Kerr modes with frequency doubling on an infinite chain with second-neighbour bonds

The a are boson annihilation operators, with no limit on the numbers n = a†a. H is the sum of h over all shifts of the site numbers. Enclose the ground-state energy per site, e₀, for
  (a) h = a₁†a₁ + 3a₁†²a₁² − (6a₁² + 6a₂†²a₁ + 3a₃†²a₁ + h.c.)
  (b) h = 4a₁†a₁ + 3a₁†²a₁² − (2a₁² + 4a₂†²a₁ + 2a₃†²a₁ + h.c.)
  (c) h = 4a₁†a₁ + 2a₁†²a₁² − (3a₁² + 2a₂†²a₁ + 2a₃†²a₁ + h.c.)
  (d) h = 2a₁†a₁ + 3a₁†²a₁² − (3a₁² + 4a₂†²a₁ + 2a₃†²a₁ + h.c.)

Bounds are rounded outwards (lower ones down, upper ones up). Percentages come from the rounded numbers as printed.

(a) With |A|² = A†A, put each term that changes the n's into a square:
  |6a₁ − a₂²|² = 36a₁†a₁ + a₂†²a₂² − (6a₂†²a₁ + h.c.)
  (1/2)|6a₁ − a₃²|² = 18a₁†a₁ + (1/2)a₃†²a₃² − (3a₃†²a₁ + h.c.)
  (1/2)|−12 + a₁²|² = 72 + (1/2)a₁†²a₁² − (6a₁² + h.c.)
Since a†²a² = n(n − 1), what is left, up to shifts, is −72 and a function of each whole number n:
  n₁(n₁ − 1) − 53n₁ ≥ −729, at n₁ = 27
The squares are nonnegative, so adding all this gives e₀ ≥ −801.

For an upper bound, take coherent states with α = (5) in every cell, which replace each a and a† by its α. Then ⟨h⟩ = 25 + 3·625 − 12·25 − 12·125 − 6·125 = −650.

Hence −801 ≤ e₀ ≤ −650, a gap of 23% of the trial energy's depth below the vacuum (at 0).

(b) Take
  (4/3)|3a₁ − a₂²|² = 12a₁†a₁ + (4/3)a₂†²a₂² − (4a₂†²a₁ + h.c.)
  (2/3)|3a₁ − a₃²|² = 6a₁†a₁ + (2/3)a₃†²a₃² − (2a₃†²a₁ + h.c.)
  (2/9)|−9 + a₁²|² = 18 + (2/9)a₁†²a₁² − (2a₁² + h.c.)
What is left, up to shifts, is −18 and
  (7/9)n₁(n₁ − 1) − 14n₁ ≥ −70, at n₁ = 9
So e₀ ≥ −88.

For an upper bound, take coherent states with α = (3) in every cell. Then ⟨h⟩ = 4·9 + 3·81 − 4·9 − 8·27 − 4·27 = −81.

Hence −88 ≤ e₀ ≤ −81, a gap of 8.6% of the trial energy's depth below the vacuum (at 0).

(c) Take
  (2/3)|3a₁ − a₂²|² = 6a₁†a₁ + (2/3)a₂†²a₂² − (2a₂†²a₁ + h.c.)
  (2/3)|3a₁ − a₃²|² = 6a₁†a₁ + (2/3)a₃†²a₃² − (2a₃†²a₁ + h.c.)
  (3/10)|−10 + a₁²|² = 30 + (3/10)a₁†²a₁² − (3a₁² + h.c.)
What is left, up to shifts, is −30 and
  (11/30)n₁(n₁ − 1) − 8n₁ ≥ −143/3, at n₁ = 11
So e₀ ≥ −233/3 ≥ −77.6667.

For an upper bound, take coherent states with α = (3) in every cell. Then ⟨h⟩ = 4·9 + 2·81 − 6·9 − 4·27 − 4·27 = −72.

Hence −77.6667 ≤ e₀ ≤ −72, a gap of 7.9% of the trial energy's depth below the vacuum (at 0).

(d) Take
  (4/3)|3a₁ − a₂²|² = 12a₁†a₁ + (4/3)a₂†²a₂² − (4a₂†²a₁ + h.c.)
  (2/3)|3a₁ − a₃²|² = 6a₁†a₁ + (2/3)a₃†²a₃² − (2a₃†²a₁ + h.c.)
  (3/11)|−11 + a₁²|² = 33 + (3/11)a₁†²a₁² − (3a₁² + h.c.)
What is left, up to shifts, is −33 and
  (8/11)n₁(n₁ − 1) − 16n₁ ≥ −96, at n₁ = 11
So e₀ ≥ −129.

For an upper bound, take coherent states with α = (3.2) in every cell. Then ⟨h⟩ = 2·10.24 + 3·104.8576 − 6·10.24 − 8·32.768 − 4·32.768 = −119.6032.

Hence −129 ≤ e₀ ≤ −119.6032, a gap of 7.9% of the trial energy's depth below the vacuum (at 0).